Ground-state phase diagram of the Ising model on the rectangular lattice

The infinite rectangular lattice consists of the integer points (x, y), with metric R² = x² + 2y². Each site has a spin σ = ±1, and H = Σ J σᵢσⱼ + Σ Y σᵢσⱼσₖσₗ, counting each pair once, with couplings labelled by symmetry class. Y acts on every image of the parallelogram (−1,0), (0,0), (0,1), (1,1) (2 per site).

class | R² | example | pairs per site
1 | 1 | (0,0) to (1,0) | 1
2 | 2 | (0,0) to (0,1) | 1
3 | 3 | (0,0) to (1,1) | 2

Bound the ground-state energy per site, E₀, for all real J₁, J₂, J₃ and Y.

With spatial averages C = ⟨σᵢσⱼ⟩ and U = ⟨σᵢσⱼσₖσₗ⟩, the energy per site is E = J₁C₁ + J₂C₂ + 2J₃C₃ + 2YU. An inequality that holds in every state of a small cluster can be averaged over all the cluster's symmetry images. That makes it a linear constraint on these moments in any configuration, periodic or not. Below, a, b, c, … are the values on a cluster's sites, in order, and brackets give the classes of their pairs.

On the right triangle a (0,0), b (1,0), c (0,1) [ab in class 1; ac in 2; bc in 3], ⟨(b+c−a)²⟩ = 3 − 2C₁ − 2C₂ + 2C₃ ≥ 1, as the sum is odd, so L₁ = 1 − C₁ − C₂ + C₃ ≥ 0.
On the sites of L₁, (a−b+c)² ≥ 1 gives L₂ = 1 − C₁ + C₂ − C₃ ≥ 0.
On the sites of L₁, (a+b−c)² ≥ 1 gives L₃ = 1 + C₁ − C₂ − C₃ ≥ 0.
On the sites of L₁, (a+b+c)² ≥ 1 gives L₄ = 1 + C₁ + C₂ + C₃ ≥ 0.
On the parallelogram a (−1,0), b (0,0), c (0,1), d (1,1), add these lines, whose means follow the arrows:
  −(ab + cd) → −2C₁
  abcd → U
Over 2⁴ states the least sum is −1, so L₅ = 1 − 2C₁ + U ≥ 0.
On the sites of L₅, add:
  −(ac + bd) → −2C₃
  abcd → U
Over 2⁴ states the least sum is −1, so L₆ = 1 − 2C₃ + U ≥ 0.
On the sites of L₅, add:
  ac + bd → 2C₃
  abcd → U
Over 2⁴ states the least sum is −1, so L₇ = 1 + 2C₃ + U ≥ 0.
On the sites of L₅, add:
  ab + cd → 2C₁
  abcd → U
Over 2⁴ states the least sum is −1, so L₈ = 1 + 2C₁ + U ≥ 0.

These, with the obvious 1 − U ≥ 0, enclose a polytope with 6 vertices. As E is linear, its least value at a vertex bounds E₀ from below.

vertex | k with Lₖ = 0 | C₁ | C₂ | C₃ | U | E
I | 1, 2, 3, 5, 6 | 1 | 1 | 1 | 1 | J₁ + J₂ + 2J₃ + 2Y
II | 1, 2, 4, 5, 7 | 1 | −1 | −1 | 1 | J₁ − J₂ − 2J₃ + 2Y
III | 1, 3, 4, 7, 8 | −1 | 1 | −1 | 1 | J₂ + 2Y − J₁ − 2J₃
IV | 2, 3, 4, 6, 8 | −1 | −1 | 1 | 1 | 2J₃ + 2Y − J₁ − J₂
V | 1, 3, 5, 6, 7, 8 | 0 | 1 | 0 | −1 | J₂ − 2Y
VI | 2, 4, 5, 6, 7, 8 | 0 | −1 | 0 | −1 | −J₂ − 2Y

Periodic structures realize these:
I: σ = +1 everywhere.
II: σ = −1 only where y ≡ 0 mod 2 (2-site cell).
III: σ = −1 only where x ≡ 0 mod 2 (2-site cell).
IV: σ = −1 only where x + y ≡ 0 mod 2 (2-site cell).
V: σ = −1 only where x ≡ 0, 1 mod 4 (4-site cell).
VI: σ = −1 only where x + 2y ≡ 0, 1 mod 4 (4-site cell).

As all 6 are realized, the bound is always exact. A realized vertex is a ground state wherever no adjacent vertex (in brackets) is lower, for example:
IV: J₁ + J₂ ≥ 0 (I), J₁ ≥ 2J₃ (II), J₂ ≥ 2J₃ (III), J₁ + 2J₂ ≥ 2J₃ + 4Y (V), J₁ ≥ 2J₃ + 4Y (VI).
V: J₁ + 2J₃ + 4Y ≥ 0 (I), J₁ + 4Y ≥ 2J₂ + 2J₃ (II), 4Y ≥ J₁ + 2J₃ (III), 2J₃ + 4Y ≥ J₁ + 2J₂ (IV), J₂ ≤ 0 (VI).
VI: J₁ + 2J₂ + 2J₃ + 4Y ≥ 0 (I), J₁ + 4Y ≥ 2J₃ (II), 2J₂ + 4Y ≥ J₁ + 2J₃ (III), 2J₃ + 4Y ≥ J₁ (IV), J₂ ≥ 0 (V).

The last table starts from the box in which each moment has its own range, and admits the Lₖ by cluster size. It counts the region's vertices and those that a structure realizes. The searches whose results were kept took 0.4 s.

inequalities | vertices | realized | relative volume
none | 16 | 4 | 6.00
up to 3 sites | 8 | 4 | 2.00
up to 4 sites | 6 | 6 | 1.00